Closed-form bounds for the phenalenyl radical in the Hubbard model

The molecule is C₁₃H₉, with the SMILES [CH]1C=Cc2cccc3cccc1c23. Its 13 carbons, numbered in that order, have one π orbital each, and the 15 bonds are 1–2–…–13, 1–12, 4–13 and 8–13. The Hamiltonian is H = −t Σ hᵢⱼ + U Σ nᵢ↑nᵢ↓, where hᵢⱼ = Σσ (c†ᵢσ cⱼσ + h.c.) hops along a bond. Here t = 1 and U = 3, so energies are in units of t.

We bracket E₀, the lowest energy of this finite lattice model with 13 π electrons, from the bond graph and its spectrum. Working figures are rounded, while bounds come from interval arithmetic.

Bounds are rounded outwards (lower ones down, upper ones up), and working figures to the nearest. Gaps and percentages come from the printed bounds.

The graph is bipartite, with the seven atoms 1, 3, 5, 7, 9, 11 and 13 on one sublattice and six on the other, so by Lieb's theorem the ground state has spin 1/2. Its adjacency matrix A has one zero eigenvalue, and the others are ±x, where y = x² solves y⁶ − 15y⁵ + 84y⁴ − 226y³ + 309y² − 207y + 54 = 0. So x = 2.4495, 1.7321 (twice) and 1 (three times). Dropping the repulsion gives E₀ ≥ −2Σx ≥ −17.828.

Langer and Mattis's bound splits H − 9.75 by spin, into two copies of Tσ + 0.75Σsᵢ(nᵢσ − ½), where Tσ is one spin's hopping and sᵢ = 2nᵢ,−σ − 1 = ±1 is conserved. With s the diagonal matrix of those signs, each is at least −½tr√(A² + 0.5625 − 0.75(As + sA)). Changing sign on one sublattice reverses only the last term, so by concavity it can be dropped:
E₀ ≥ 9.75 − tr√(A² + 0.5625) ≈ 9.75 − 2(2.5617 + 2×1.8875 + 3×1.2500) − 0.75 = −11.1734, and the certified bound is E₀ ≥ −11.174.

Counting closed walks avoids the eigenvalues. From tr A² = 30, Jensen's inequality gives E₀ ≥ 9.75 − 13√(30/13 + 0.5625) ≥ −12.275. The graph has 15 bonds, 21 two-bond paths, 30 three-bond paths, four three-armed stars and three 6-cycles, so tr A⁴ = 2×15 + 4×21 = 114 and tr A⁶ = 2×15 + 12×21 + 6×30 + 12×4 + 12×3 = 546. The Gauss rule with these moments of y = x² has nodes at the roots of 97y² − 613y + 564, 1.1178 and 5.2018, with weights 9.2123 and 3.7877. It can only overestimate √(y + 0.5625), whose fourth derivative is negative, so E₀ ≥ −11.286, which recovers 90% of the 1.101 that Jensen lost.

For upper bounds, let the two spins fill the negative levels of −A with opposite staggered potentials ±Δ. At Δ = 0.8, with ω = √(x² + Δ²), each eigenvalue ±x contributes −x²/ω to the hopping energy and Δ/ω to the total staggered moment.

x | eigenvalues | ω | x²/ω | Δ/ω
2.4495 | 2 | 2.5768 | 2.3285 | 0.3105
1.7321 | 4 | 1.9079 | 1.5725 | 0.4193
1.0000 | 6 | 1.2806 | 0.7809 | 0.6247
0.0000 | 1 | 0.8000 | 0.0000 | 1.0000

The hopping energy is −15.6324, and the moment per atom is m = 0.54203. Each atom's double occupancy is (1 − mᵢ²)/4, and uneven moments only lower the total, so this spin-density wave's repulsion is at most 9.75(1 − m²) ≈ 6.8855, and E₀ ≤ −8.746. A self-consistent unrestricted determinant reaches −8.774, with |n↑ − n↓| = 0.60 (1, 3, 5, 7, 9, 11), 0.56 (2, 6, 10) and 0.46 (4, 8, 12, 13) on the atoms in brackets.

A product of singlets puts the six-electron ground state on the hexagon {1, 2, 3, 4, 12, 13} (at most −4.4333) and the two-electron one on 6–7, 8–9 and 10–11 (1.5 − √6.25 = −1.0000 each), and leaves one electron on atom 5. The other six bonds average to zero, so E₀ ≤ −7.433.

With the unrestricted determinant, −11.174 ≤ E₀ ≤ −8.774, a gap of 27% of that state's binding energy from separate atoms. The ground state is also a trial state at any other U′, with energy E₀ + (U′ − 3)D, where D = Σ⟨nᵢ↑nᵢ↓⟩. Langer and Mattis's bound is −17.828 at U′ = 0 and −5.784 at U′ = 9, so (−5.784 + 8.774)/6 ≤ D ≤ (−8.774 + 17.828)/3. The mean double occupancy D/13 therefore lies between 0.038 and 0.233.